Traces of powers of H for nine Pauli strings on three qubits

Each site has a spin ½ with Pauli matrices X, Y, Z, and a string is a product of these. From symmetries and four moments of the spectrum, bound the lowest eigenvalue E₀ of
  (a) H = −3X₂ − 3X₁X₂ + X₁Z₂ − 2X₁Z₃ − Z₂X₃ − 3Z₂Z₃ + 3Z₂Y₃ − Z₁X₂Z₃ − 3Y₁Z₂Y₃
  (b) H = −X₂ + 3X₁X₂ + X₁Z₂ − X₁Z₃ − 2Z₂X₃ + Z₂Z₃ + 2Z₂Y₃ − 2Z₁X₂Z₃ − 3Y₁Z₂Y₃

Bounds are rounded outwards (lower ones down, upper ones up). Percentages come from the rounded numbers as printed.

(a) Let τ be the trace divided by 8, which picks out the constant term. Then τ(H) = 0 and τ(H²) = 9 + 9 + 1 + 4 + 1 + 9 + 9 + 1 + 9 = 52. The commuting pairs give
  2(−3X₂)(−3X₁X₂) = 18X₁
  2(−3X₂)(−2X₁Z₃) = 12X₁X₂Z₃
  2(−3X₂)(−Z₁X₂Z₃) = 6Z₁Z₃
  2(−3X₁X₂)(−2X₁Z₃) = 12X₂Z₃
  2(−3X₁X₂)(−3Y₁Z₂Y₃) = 18Z₁Y₂Y₃
  2(X₁Z₂)(−2X₁Z₃) = −4Z₂Z₃
  2(X₁Z₂)(−Z₂X₃) = −2X₁X₃
  2(X₁Z₂)(−3Z₂Z₃) = −6X₁Z₃
  2(X₁Z₂)(3Z₂Y₃) = 6X₁Y₃
  2(X₁Z₂)(−Z₁X₂Z₃) = −2Y₁Y₂Z₃
  2(−2X₁Z₃)(−3Z₂Z₃) = 12X₁Z₂
  2(−2X₁Z₃)(−3Y₁Z₂Y₃) = 12Z₁Z₂X₃
  2(−Z₂X₃)(−Z₁X₂Z₃) = 2Z₁Y₂Y₃
  2(3Z₂Y₃)(−Z₁X₂Z₃) = 6Z₁Y₂X₃
  2(3Z₂Y₃)(−3Y₁Z₂Y₃) = −18Y₁
so H² = 52 + 18X₁ + 12X₁X₂Z₃ + 6Z₁Z₃ + 12X₂Z₃ + 20Z₁Y₂Y₃ − 4Z₂Z₃ − 2X₁X₃ − 6X₁Z₃ + 6X₁Y₃ − 2Y₁Y₂Z₃ + 12X₁Z₂ + 12Z₁Z₂X₃ + 6Z₁Y₂X₃ − 18Y₁. Pairing equal strings, τ(H³) = 12 − 2·(−6) − 3·(−4) = 36 and τ(H⁴) = 52² + 18² + 12² + 6² + 12² + 20² + 4² + 2² + 6² + 6² + 2² + 12² + 12² + 6² + 18² = 4496.

By Samuelson's inequality, a value taken by a fraction w of a list is within √(variance·(1/w − 1)) of its mean. With w = 1/8, E₀ ≥ −√(52·7) = −2√91 ≥ −19.0788.

The same inequality holds for the spectrum of (H − 5/2)². For (H − a)², the mean is τ(H²) + a² and the variance is τ(H⁴) − τ(H²)² − 4aτ(H³) + 4a²τ(H²). Here the mean is 52 + 25/4 = 233/4 and the variance is 4496 − 2704 − 360 + 1300 = 2732. So (E₀ − 5/2)² ≤ 233/4 + √(2732·7) = 233/4 + 2√4781, and E₀ ≥ −11.5193.

The best mixed state proportional to (H − b)² has as its energy the lower root of τ(H²)x² − τ(H³)x − τ(H²)². From 52x² − 36x − 2704 = 0, E₀ ≤ −6.8732. To do better, take the state (unnormalized, with Z = 1 on ↑):
  6|↑↑↑⟩ + (2 − i)|↑↑↓⟩ + 5|↑↓↑⟩ + (−3 + 2i)|↑↓↓⟩ + (4 − 2i)|↓↑↑⟩ − 2|↓↑↓⟩ + (4 − i)|↓↓↑⟩ + (2 + i)|↓↓↓⟩ on sites 1, 2 and 3, with ⟨X₂⟩ = 72/125, ⟨X₁X₂⟩ = 106/125, ⟨X₁Z₂⟩ = 8/125, ⟨X₁Z₃⟩ = 104/125, ⟨Z₂X₃⟩ = 24/125, ⟨Z₂Y₃⟩ = −52/125, ⟨Z₂Z₃⟩ = 23/125, ⟨Y₁Z₂Y₃⟩ = 92/125, ⟨Z₁X₂Z₃⟩ = 32/125
This gives ⟨H⟩ = −3·(72/125) − 3·(106/125) + 8/125 − 2·(104/125) − 24/125 − 3·(23/125) + 3·(−52/125) − 32/125 − 3·(92/125) = −10.328.

Hence −11.5193 ≤ E₀ ≤ −10.328, a gap of 12% of the trial energy's depth below the spectrum's mean (at 0). Numerically (uncertified) E₀ ≈ −10.3852, so the lower bound has 95% of the slack.

(b) Here τ(H²) = 1 + 9 + 1 + 1 + 4 + 1 + 4 + 4 + 9 = 34. The commuting pairs give
  2(−X₂)(3X₁X₂) = −6X₁
  2(−X₂)(−X₁Z₃) = 2X₁X₂Z₃
  2(−X₂)(−2Z₁X₂Z₃) = 4Z₁Z₃
  2(3X₁X₂)(−X₁Z₃) = −6X₂Z₃
  2(3X₁X₂)(−3Y₁Z₂Y₃) = −18Z₁Y₂Y₃
  2(X₁Z₂)(−X₁Z₃) = −2Z₂Z₃
  2(X₁Z₂)(−2Z₂X₃) = −4X₁X₃
  2(X₁Z₂)(Z₂Z₃) = 2X₁Z₃
  2(X₁Z₂)(2Z₂Y₃) = 4X₁Y₃
  2(X₁Z₂)(−2Z₁X₂Z₃) = −4Y₁Y₂Z₃
  2(−X₁Z₃)(Z₂Z₃) = −2X₁Z₂
  2(−X₁Z₃)(−3Y₁Z₂Y₃) = 6Z₁Z₂X₃
  2(−2Z₂X₃)(−2Z₁X₂Z₃) = 8Z₁Y₂Y₃
  2(2Z₂Y₃)(−2Z₁X₂Z₃) = 8Z₁Y₂X₃
  2(2Z₂Y₃)(−3Y₁Z₂Y₃) = −12Y₁
so H² = 34 − 6X₁ + 2X₁X₂Z₃ + 4Z₁Z₃ − 6X₂Z₃ − 10Z₁Y₂Y₃ − 2Z₂Z₃ − 4X₁X₃ + 2X₁Z₃ + 4X₁Y₃ − 4Y₁Y₂Z₃ − 2X₁Z₂ + 6Z₁Z₂X₃ + 8Z₁Y₂X₃ − 12Y₁. Pairing equal strings, τ(H³) = −2 − 2 − 2 = −6 and τ(H⁴) = 34² + 6² + 2² + 4² + 6² + 10² + 2² + 4² + 2² + 4² + 4² + 2² + 6² + 8² + 12² = 1652.

With w = 1/8, E₀ ≥ −√(34·7) = −√238 ≥ −15.4273.

The same inequality holds for the spectrum of (H − 3/2)². Here the mean is 34 + 9/4 = 145/4 and the variance is 1652 − 1156 + 36 + 306 = 838. So (E₀ − 3/2)² ≤ 145/4 + √(838·7) = 145/4 + √5866, and E₀ ≥ −9.1227.

From 34x² + 6x − 1156 = 0, E₀ ≤ −5.9198. To do better, take the state:
  (3 + i)|↑↑↑⟩ + (5 − 2i)|↑↑↓⟩ + (−3 + 2i)|↑↓↑⟩ + (2 − 2i)|↑↓↓⟩ + (1 − 3i)|↓↑↑⟩ − 6|↓↑↓⟩ + (−2 + 3i)|↓↓↑⟩ − 5|↓↓↓⟩ on sites 1, 2 and 3, with ⟨X₂⟩ = 13/36, ⟨X₁X₂⟩ = −49/72, ⟨X₁Z₂⟩ = −4/9, ⟨X₁Z₃⟩ = 13/18, ⟨Z₂X₃⟩ = 7/72, ⟨Z₂Y₃⟩ = −23/36, ⟨Z₂Z₃⟩ = −19/72, ⟨Y₁Z₂Y₃⟩ = 3/4, ⟨Z₁X₂Z₃⟩ = 5/18
This gives ⟨H⟩ = −13/36 + 3·(−49/72) − 4/9 − 13/18 − 2·(7/72) − 19/72 + 2·(−23/36) − 2·(5/18) − 3·(3/4) = −73/9 ≤ −8.1111.

Hence −9.1227 ≤ E₀ ≤ −8.1111, a gap of 12% of the trial energy's depth below the spectrum's mean (at 0). Numerically E₀ ≈ −8.1775, so the lower bound has 93% of the slack.